Certified correlations of the spin-(1, 3/2) Heisenberg sawtooth chain with biquadratic exchange

Each cell n ∈ ℤ has spins aₙ and bₙ of lengths 1 and 3/2 (ħ = 1), and

H = Σₙ [−aₙ·bₙ − bₙ·aₙ₊₁ + 2 aₙ·aₙ₊₁ − 0.1 [(aₙ·bₙ)² + (bₙ·aₙ₊₁)²] + 0.2 (aₙ·aₙ₊₁)²].

Bound the mean of O = aₙ·aₙ₊₁, averaged over n, in every ground state, and then other correlations.

Bounds are rounded outwards (lower ones down, upper ones up). Widths come from the printed bounds.

The spectrum of O runs from −2 to 1. A matrix-product state of bond dimension χ = 48 has energy at most U = −3.2599 per cell. A ground state of H is a trial state for H + tΣₙO, so if that operator's energy is at least L(t), then t⟨O⟩ ≥ L(t) − U.

For t = 2, that operator is the sum of the translates of

K = −0.435 a₁·b₁ − 0.565 a₂·b₂ − 0.565 b₁·a₂ − 0.435 b₂·a₃ + 2 a₁·a₂ + 2 a₂·a₃ − 0.09 (a₁·b₁)² − 0.01 (a₂·b₂)² − 0.01 (b₁·a₂)² − 0.09 (b₂·a₃)² + 0.1 (a₁·a₂)² + 0.1 (a₂·a₃)².

The lowest sectors of K begin at −6.206 for total spin 1, −6.235 for 2 and −6.2422 for 4. So ⟨O⟩ ≥ (−6.243 + 3.2599)/2 ≥ −1.492.

For t = −1, take

K = −a₁·b₁ − b₁·a₂ + a₁·a₂ − 0.1 (a₁·b₁)² − 0.1 (b₁·a₂)² + 0.2 (a₁·a₂)².

For total spin 5/2, with a₁ + b₁ of length 3/2 or 5/2, the matrix is [[39/200, −41√21/100], [−41√21/100, −289/200]]. The sectors of K begin at 1.325 for total spin ½, −1.719 for 3/2, −2.675 for 5/2 and −2.25 for 7/2. So ⟨O⟩ ≤ (−2.675 + 3.2599)/(−1) ≤ −0.584.

Averaged over translations, any state's density matrix on the consecutive sites a₁, b₁, a₂, b₂, a₃, b₃ (written a₁…b₃) has equal marginals on its first and last four spins. Minimizing the energy over all such matrices, at round values of t picked with hindsight from the optimization below, gives:

t | L(t) | ⟨O⟩
−1 | −2.547 | ≤ −0.712
−0.5 | −2.839 | ≤ −0.841
−0.2 | −3.1690 | ≤ −0.454
1 | −4.746 | ≥ −1.487
2 | −6.171 | ≥ −1.456
5 | −10.583 | ≥ −1.465

With t optimized for each side, and shown rounded, the interval closes as follows. Each row rests on separate certificates, which are not printed. At infinite t, H drops out, which leaves a bound on O alone, such as an end of its spectrum. Widths are fractions of the operator's spectral range.

best cluster tried of each length, by L(0) | L(0) | best t (lower, upper) | ⟨O⟩ | width | time
a₁b₁a₂ | −3.713 | ∞, −1.212 | −2 to −0.657 | 45% | 0.05 s
a₁…b₂ | −3.713 | ∞, −1.212 | −2 to −0.657 | 45% | 0.09 s
a₁…a₃ | −3.499 | 2.8, −0.77 | −1.460 to −0.794 | 22% | 0.2 s
a₁…b₃ | −3.412 | 2.3, −0.626 | −1.455 to −0.863 | 20% | 0.4 s

Without any U, a₁…b₃ allows −1.501 to 1; with U = −2.637 (χ = 1), −1.501 to −0.143; with U = −3.171 (χ = 2), −1.483 to −0.725; with U = −3.222 (χ = 4), −1.469 to −0.803.

The same method bounds other means. The last two columns, from the density matrix that gives L(0) and from the trial state, are uncertified.

operator | spectral range | proved on a₁…b₃ | width | at L(0) | trial state
aₙ·bₙ | 4 | −0.402 to 0.932 | 33% | 0.387 | 0.448
aₙ·aₙ₊₁ | 3 | −1.455 to −0.863 | 20% | −1.245 | −1.149
(aₙ·bₙ)² | 5.25 | 1.904 to 2.819 | 17% | 2.234 | 2.206
(aₙ·aₙ₊₁)² | 3 | 1.414 to 2.771 | 45% | 2.069 | 1.874
bₙ·bₙ₊₁ | 6 | −2.828 to 2.25 | 85% | −0.208 | −1.102
aₙ·bₙ₊₁ | 4 | −1.646 to 0.891 | 63% | −0.571 | −0.892
aₙ·aₙ₊₂ | 3 | −0.429 to 1 | 48% | 0.515 | 0.271
bₙ·bₙ₊₂ | 6 | −3.718 to 2.25 | 99.5% | −0.404 | −1.468

The signs of ⟨aₙ·bₙ⟩, ⟨bₙ·bₙ₊₁⟩, ⟨aₙ·bₙ₊₁⟩, ⟨aₙ·aₙ₊₂⟩ and ⟨bₙ·bₙ₊₂⟩ stay open.